Temple's bound with a proved gap for a 14-site piece of the square lattice in the Hubbard model

The sites, with one orbital each, lie on a square grid:

 1   2   3
 4   5   6   7
 8   9  10  11
    12  13  14

The 20 nearest-neighbour bonds are 1–2–3, 4–5–6–7, 8–9–10–11, 12–13–14, 1–4, 2–5, 3–6, 4–8, 5–9, 6–10, 7–11, 9–12, 10–13 and 11–14. The Hamiltonian is H = −Σ tᵢⱼhᵢⱼ + U Σ nᵢ↑nᵢ↓, where hᵢⱼ = Σσ (c†ᵢσ cⱼσ + h.c.) hops along a bond. The hopping tᵢⱼ is 0.3 on the diagonals 1–5, 2–4, 2–6, 3–5, 3–7, 4–9, 5–8, 5–10, 6–9, 6–11, 7–10, 8–12, 9–13, 10–12, 10–14 and 11–13, and 1 on the other bonds, with U = 6.

With four electrons and total spin 1, this finite lattice model has 4,095 multiplets, with energies E₀ ≤ E₁ ≤ …. We bound E₀ from both sides, using only products of the Hamiltonian with vectors.

Bounds are rounded outwards: lower ones (including Temple's ρ) down, and upper ones (the mean energies) up. Differences and percentages come from the printed numbers.

Temple's inequality says that a state with mean energy m and variance σ² gives E₀ ≥ m − σ²/(ρ − m), provided that m < ρ ≤ E₁. It follows from ⟨(H − E₀)(H − ρ)⟩ ≥ 0. A Ritz value for E₁ is an upper bound, so it can't serve as ρ. But the repulsion is positive, so no level Eⱼ falls as U grows, and at U = 0 all are known. The one-electron levels are −3.8766, −2.5361, −1.9385, −1.0290, −0.7000, 0.1006, 0.1146, 0.6911, 0.7854, 1.2257, 1.3000, 1.5475, 1.9361 and 2.3792. Listing their occupations from the lowest up, the free triplets begin:

level | occupations | energy
E₀ | 211 | −12.2278
E₁ | 2101 | −11.3183
E₂ | 21001 | −10.9893
E₃ | 121 | −10.8873
E₄ | 2011 | −10.7207
E₅ | 20101 | −10.3917

The free E₁ gives ρ = −11.319, but at U = 6 the best trial state has m = −11.389367, which leaves little room. So start from E₂ ≥ −10.990 and raise U in steps, with the start and the steps planned from the numerical low spectrum up to the final U. Eⱼ ≥ x means that at most j levels lie below x, so finding i of them in a window under x leaves at most j − i below the window, there and at all larger U. Residuals verify each value to 10⁻⁴ (0.03 s in all, without the planning).

U | known | eigenvalues found below that | conclusion
1.75 | E₂ ≥ −10.990 | −10.9946 | E₁ ≥ −10.995

So ρ = −10.995 is valid at U = 6. The trial states are Lanczos vectors grown from the free ground triplet, which has Σ⟨nᵢ↑nᵢ↓⟩ = 2×0.00285 + 4×0.01277 + 4×0.00800 + 2×0.03672 + 2×0.03791 = 0.23804, and so m ≈ −12.2278 + 6×0.23804. The tridiagonal matrix begins with −10.80, 0.67, −3.54, −1.22, −2.57 on its diagonal and 2.56, 2.40, 4.10, 3.79 beside it. Lehmann's bound is Temple's for the vector of the same Krylov space that makes it highest. Widths are shares of the 0.590 that m gains in all.

Lanczos steps | m ≥ E₀ | σ² | ρ − m | Temple | width | Lehmann | width
0 | −10.799 | 6.53 | −0.196 | no bound | – | no bound | –
1 | −11.342 | 0.2495 | 0.347 | −12.07 | 123% | −12.04 | 118%
2 | −11.376 | 0.0761 | 0.381 | −11.58 | 35% | −11.53 | 26%
3 | −11.386 | 0.0174 | 0.391 | −11.431 | 7.6% | −11.420 | 5.8%
4 | −11.3886 | 0.00496 | 0.3936 | −11.402 | 2.3% | −11.3977 | 1.5%
6 | −11.38932 | 0.0003194 | 0.39432 | −11.39014 | 0.14% | −11.38991 | 0.10%
8 | −11.389363 | 0.0000332 | 0.394363 | −11.389448 | 0.014% | −11.389421 | 0.0098%
10 | −11.389367 | 0.0000020 | 0.394367 | −11.389373 | 0.0010% | −11.389371 | 0.00068%

Taking E₀ ≈ −11.389367, after two steps the upper bound is off by 0.013 and Temple's by 0.19. The inequality allows the admixed states to sit at ρ, 0.394 above E₀, while their typical excitation energy σ²/(m − E₀) is 0.0761/0.013 ≈ 5.9. The numerical E₁ ≈ −10.566 in place of ρ would narrow Temple's last bracket by a factor of 2.09. Temple's last bound is −11.389373, and Lehmann's best gives −11.389371 ≤ E₀ ≤ −11.389367. This triplet is nondegenerate, with the next at least 0.394367 higher.